Rotational levels of ²⁰⁹Bi³⁵Cl up to J = 80

For the ³Σ⁻ state of ²⁰⁹Bi³⁵Cl, with electron spin ignored, let ρ = r/(2.463 Å) > 0 be the scaled bond length and z = 1 − 1/ρ. At rotational quantum number J, in cm⁻¹,

H_J = 0.09276(−d²/dρ² + J(J + 1)/ρ²) + V, V = 306500z² − 445000z³ − 219000z⁴ − 440000z⁵ + 22000000z⁶.

The constant B = 0.09276 belongs to the reduced mass 29.956 u. V was fitted to CCSD(T)/def2-TZVPP energies from 2.25 to 2.77 Å (rms error 0.8 cm⁻¹ about its unrounded minimum) and made to keep a single well outside that range; the rounded numbers define H_J.

Bound the lowest eigenvalue E(J) for J ≤ 80, and the rotational constant B₀ = 0.09276⟨1/ρ²⟩ of the J = 0 state. All claims are about this model, not about experiment.

Bounds, including the coefficients of linear ones, the range of B₀'s percentage change and any figure marked "at least", are rounded outwards (lower ones down, upper ones up). Gaps and percentages come from the printed numbers.

By Sturm's theorem V ≥ 239600z² for all z < 1. The right side is Kratzer's potential, 239600/ρ² − 479200/ρ + 239600. Its 1/ρ² term joins the centrifugal one, leaving a Coulomb problem at any J. With g = 239600/0.09276 = 2583009.92 and n = ½ + √(g + (J + ½)²),

E(J) ≥ 239600·(1 − g/n²).

At J = 0, n = 1607.674592 and E ≥ 149.0; at J = 80, n = 1609.689289 and E ≥ 748.0. The curve 240000(z − 0.0005)² − 1, also under V and with its own g = 2587322.12, gives a lower bound β on the next level when n is raised by 1.

Trial functions ρ^p exp(−bρ) have rational moments. For J = 0 take p = 1816.1 and b = 1814, so that (3632.2 − k)⟨zᵏ⁺¹⟩ = (4.2 − 2k)⟨zᵏ⟩ + k⟨zᵏ⁻¹⟩ and ⟨z⟩ = 0.00116, ⟨z²⟩ = 0.000276092, ⟨z³⟩ = 6.523×10⁻⁷, ⟨z⁴⟩ = 2.28×10⁻⁷, ⟨z⁵⟩ = 4.80×10⁻¹⁰ and ⟨z⁶⟩ = 3.13×10⁻¹⁰. The kinetic energy is 0.09276·1814²/3631.2 = 84.0592 and ⟨V⟩ = 84.6221 − 0.2903 − 0.0499 − 0.0002 + 0.0069. The sum ε, rounded up below, is an upper bound, and with the variance σ² Temple's lower bound is ε − σ²/(β − ε).

J | Kratzer's bound | p | b | ε | σ² | β | Temple's bound
0 | 149.0 | 1816.1 | 1814 | 168.348 | 24.9 | 445.5 | 168.257
20 | 187.9 | 1815.3 | 1813 | 207.224 | 25.0 | 484.3 | 207.132
40 | 300.9 | 1813 | 1810 | 320.091 | 25.1 | 597 | 319.999
60 | 487.7 | 1814.1 | 1810 | 506.785 | 24.9 | 783.3 | 506.694
80 | 748.0 | 1809.65 | 1804 | 767.032 | 25.0 | 1042.8 | 766.940

At J = 80 the gap between the bounds, relative to the rotational energy 598.7, is 3.2% with Kratzer's curve (200 ms) and 0.015% with Temple's (70 ms, given β). Mixing in the powers ρ^(p−2) to ρ^(p+2) gives [767.006752, 767.006789], or 6.2×10⁻⁶% (5 ms, given β, p and b), and with ρ^(p−4) to ρ^(p+4) the gap is 1.7×10⁻⁷% (6 ms). Those nine functions give 168.323078 ≤ E(0) ≤ 168.323079, 207.198320 ≤ E(20) ≤ 207.198321, 320.065341 ≤ E(40) ≤ 320.065342, 506.759265 ≤ E(60) ≤ 506.759266 and 767.006783 ≤ E(80) ≤ 767.006784.

H_J is linear in λ = J(J + 1), so E is a minimum of linear functions and concave in λ. It lies above the chord from λ = 0 to 6480, and below the line given by the J = 0 trial function, whose ⟨1/ρ²⟩ is 3628²/(3632.2·3631.2). For all 81 values of J at once,

168.323 + 0.0923894λ ≤ E(J) ≤ 168.348 + 0.0925711λ.

At J = 40 (λ = 1640) this reads 319.841616 ≤ E ≤ 320.164604. The chord loses 0.22 there, against 19 for Kratzer's curve.

B₀ is the slope at λ = 0, so it lies between the slopes of the chords on either side. The operator is just as well defined for the unphysical λ = ±¼. Thirteen functions give E ≥ 168.2999354512 at λ = −¼, E ≤ 168.3230784319 at 0 and E ≥ 168.3462214090 at ¼, so 0.092571908 ≤ B₀ ≤ 0.092571923. Zero-point motion thus changes the rotational constant of ²⁰⁹Bi³⁵Cl by −0.2028% to −0.2027%. Dunham's first-order estimate, with ω = 2√(0.09276·306500) and a₁ = −445000/306500 − 2, is B + 3B²(1 + a₁)/ω = 0.092572321, too high by at least 3.9×10⁻⁷.

Concavity also makes the rigid rotor E(0) + B₀λ an upper bound. Its certified excess, beside the usual centrifugal estimate (0.09276²/306500)λ², is:

J | excess | estimate
20 | [0.0049583, 0.0049667] | 0.00495210
40 | [0.075665, 0.075692] | 0.075506
60 | [0.376995, 0.377053] | 0.376057
80 | [1.18225, 1.18236] | 1.17880

At J = 80 the estimate is too low by at least 0.0034.

Gaps and ratios use the printed bounds unless stated. Intermediate decimals and uncertified values are each rounded from full precision.